Two bosons in a box with a barrier, in one dimension

Two bosons (ħ = m = 1) move in the continuum between hard walls at x = ±3, in the potential v(x) = 2χ[−0.5, 0.5], where χ is 1 on its interval and 0 elsewhere. They have the Gaussian repulsion w(r) = exp(−4r²). E is the lowest level, and E′ the second level.

Bounds, including those on one-particle levels and Onsager's cost, are rounded outwards (lower ones down, upper ones up). Tabulated gaps come from the printed numbers.

The lowest one-particle levels are:
orbital | free wavenumber | energy to first order in v | certified at least
1 | (1/6)π | 0.137 + 0.652 | 0.485
2 | (1/3)π | 0.548 + 0.058 | 0.593
3 | (1/2)π | 1.234 + 0.546 | 1.838
Dropping w gives E ≥ 2 × 0.485 = 0.970.

Onsager: w is positive definite, so the two particles with countercharges 0.4 and 0.4 at −1.5 and 1.5 have energy ≥ 0, self-terms included. In place of their repulsion, v gains 0.4w(|x + 1.5|) + 0.4w(|x − 1.5|), at a cost of ½(2 + 0.4² + 0.4²)w(0) + 0.16w(3) ≤ 1.161. The new levels give E ≥ 2 × 0.672 − 1.161 = 0.183, worse than dropping w.

A preliminary trial state gives E ≤ 1.05. Bazley's inequality w ≥ P[P(w + c)⁻¹P]⁻¹P − c holds for any projection P and shift c > 0. If P keeps the orbital products with energy under the cutoff 1.05 + c, all others stay at or above 1.05, and a finite matrix gives the bound. For the orbitals (1,1) alone, ⟨w⟩ ≈ 0.189 would become 1/31.71 − 0.02 ≈ 0.012 at c = 0.02. The cutoff 1.07 keeps one state and gives 0.981. The final trial state's main configurations in the first eight orbitals have these uncertified weights.
orbitals | energy | in that matrix's lowest state | in the final trial state
(1,1) | 2 × 0.485 = 0.970 | 1.0000 | 0.7709
(2,2) | 2 × 0.593 = 1.186 | left out | 0.2283
(3,3) | 2 × 1.838 = 3.676 | left out | 0.0003
all others | – | under 0.0005 | 0.0005

Rayleigh–Ritz gives upper bounds, and gaps are relative to w's effect, 0.0788.
c | cutoff | states | lower | upper | gap | time
0.02 | 1.07 | 1 | 0.98 | 1.16 | 228% | 30 ms
1 | 2.05 | 3 | 1.0430 | 1.0514 | 11% | 30 ms
3 | 4.05 | 8 | 1.0477 | 1.0500 | 2.9% | 30 ms
10 | 11.05 | 29 | 1.04868 | 1.04889 | 0.27% | 40 ms
30 | 31.05 | 84 | 1.048740 | 1.048784 | 0.056% | 50 ms
At the fixed cutoff 11.05, c = 0.5 gives 1.046672, c = 5 gives 1.048538, c = 10 gives 1.048686 and c = 11 gives only the omitted states' 11.05 − 11 = 0.05. Altogether 1.048740 ≤ E ≤ 1.048784. Even without w, the enclosures of the orbital energies would leave a gap of 4.6×10⁻⁵.

The same method encloses the other states.
state | bound without w | main orbitals and weight | lower | upper | minus E
second level | 1.078 | (1,2), 99% | 1.436058 | 1.436141 | [0.387274, 0.387401]
third level | 1.186 | (2,2), 77% | 1.476534 | 1.476611 | [0.427750, 0.427871]

Other repulsions give:
w | E | E′ − E
0.1 exp(−4r²) | [0.98749, 0.98755] | [0.12932, 0.12943]
0.25 exp(−4r²) | [1.00710, 1.00715] | [0.16638, 0.16648]
0.5 exp(−4r²) | [1.02811, 1.02816] | [0.23677, 0.23688]
1.5 exp(−4r²) | [1.05862, 1.05867] | [0.53252, 0.53268]